The one-dimensional soft-Coulomb model of [Be–H]⁺

Four electrons on a continuous line repel by w(r) = 1/√(r² + 1), in atomic units. Fixed nuclei of charges 4 and 1 at x = −1 and 1 attract each with v(x) = −4/√((x + 1)² + 1) − 1/√((x − 1)² + 1). E is the lowest singlet, and E′ the lowest triplet. Nuclear repulsion is not included.

Bounds, including those on v, orbital energies and Onsager's cost, are rounded outwards (lower ones down, upper ones up). Gaps and the percentage recovered come from the printed numbers.

Cutting the line at ±13 with Neumann conditions can only lower E, and v ≥ −0.404 outside. With one, two, three or four electrons out there, their repulsion dropped and the rest bounded as below, the energy is at least −8.055 − 0.404 = −8.459, −6.598 − 2 × 0.404 = −7.406, −3.696 − 3 × 0.404 = −4.908 or −4 × 0.404 = −1.616. So a lower bound for |x| < 13 holds on the whole line, up to −8.459.

At the nuclei, v(−1) = −4 − 1/√5 = −4.447 and v(1) = −4/√5 − 1 = −2.789. Inside the cuts, orbitals 1 to 4 have energies of at least −3.696, −2.588, −1.897, −1.372. Dropping w gives E ≥ −2 × 3.696 − 2 × 2.588 = −12.568.

Onsager: w is positive definite, so the four electrons with countercharges 2.3 and 1 at −1 and 1 have energy ≥ 0, self-terms included. In place of their repulsion, v becomes −1.7/√((x + 1)² + 1), at a cost of ½(4 + 2.3² + 1²)w(0) + 2.3w(2) ≤ 6.174. The new levels inside the cuts give E ≥ −2 × 1.234 − 2 × 0.611 − 6.174 = −9.864, recovering 74% of w's effect (about 3.63).

A preliminary trial state gives E ≤ −8.93. Bazley's inequality w ≥ P[P(w + c)⁻¹P]⁻¹P − c holds for any projection P and shift c > 0. If P keeps the orbital products with energy under the cutoff −8.93 + 6c, all others stay at or above −8.93, and a finite matrix gives the bound. Projected singly, the pairs in the orbitals (1,1,2,2), even or odd under exchange, would trade means for harmonic means:
pair | number | ⟨w⟩ | 1/⟨1/(w + 0.1)⟩ − 0.1
(1,1) even | 1 | 0.808 | 0.767
(1,2) odd | 3 | 0.645 − 0.090 ≈ 0.555 | 0.515
(1,2) even | 1 | 0.645 + 0.090 ≈ 0.735 | 0.674
(2,2) even | 1 | 0.627 | 0.533
First order is about −12.568 + 0.808 + 3 × 0.555 + 0.735 + 0.627 ≈ −8.733. The cutoff −8.33 keeps 112 singlets and gives −8.957. The best trial state's main configurations in the first eight orbitals have these uncertified weights.
orbitals | energy | in that matrix's lowest state | in the best trial state
(1,1,2,2) | −2 × 3.696 − 2 × 2.588 = −12.568 | 0.8084 | 0.8030
(1,1,2,4) | −2 × 3.696 − 2.588 − 1.372 = −11.352 | 0.1290 | 0.1319
(1,2,2,3) | −3.696 − 2 × 2.588 − 1.897 = −10.769 | 0.0228 | 0.0239
(1,1,2,3) | −2 × 3.696 − 2.588 − 1.897 = −11.877 | 0.0207 | 0.0210
(1,1,3,3) | −2 × 3.696 − 2 × 1.897 = −11.186 | 0.0148 | 0.0150
(1,1,4,4) | −2 × 3.696 − 2 × 1.372 = −10.136 | 0.0013 | 0.0015
(1,1,3,4) | −2 × 3.696 − 1.897 − 1.372 = −10.661 | 0.0006 | 0.0007
all others | – | 0.0024 | 0.0030

Rayleigh–Ritz with walls at ±13 gives upper bounds, and gaps are relative to w's effect, 3.63.
c | cutoff | Neumann states | lower | upper | gap | time
0.1 | −8.33 | 112 | −8.957 | −8.939 | 0.50% | 80 ms
0.3 | −7.13 | 313 | −8.9471 | −8.9407 | 0.18% | 0.16 s
0.5 | −5.93 | 758 | −8.9440 | −8.9411 | 0.080% | 0.41 s
So −8.9440 ≤ E ≤ −8.9411. The trial state has ⟨Σw⟩ ≈ 3.37 and largest natural occupations 1.997, 1.958, 0.039, 0.005, with 2.60 and 1.40 electrons nearest to x = −1 and 1.

The same method encloses the other state.
state | bound without w (inside the cuts) | main orbitals and weight | lower | upper | minus E
lowest triplet | −11.877 | (1,1,2,3), 76% | −8.6442 | −8.6413 | [0.2969, 0.3027]

Moving the two nuclei gives:
distance | nuclear repulsion | that plus E | E′ − E
1 | 4w(1) = 2.8284 | [−6.6117, −6.6083] | [0.3469, 0.3579]
1.5 | 4w(1.5) = 2.2188 | [−6.9836, −6.9804] | [0.3351, 0.3453]
2 | 4w(2) = 1.78885 | [−7.1552, −7.1522] | [0.2969, 0.3027]
2.5 | 4w(2.5) = 1.4856 | [−7.2136, −7.2075] | [0.2307, 0.2434]
3.5 | 4w(3.5) = 1.0989 | [−7.1951, −7.1892] | [0.1054, 0.1178]
So along this path the total has a local minimum between 2 and 3.5.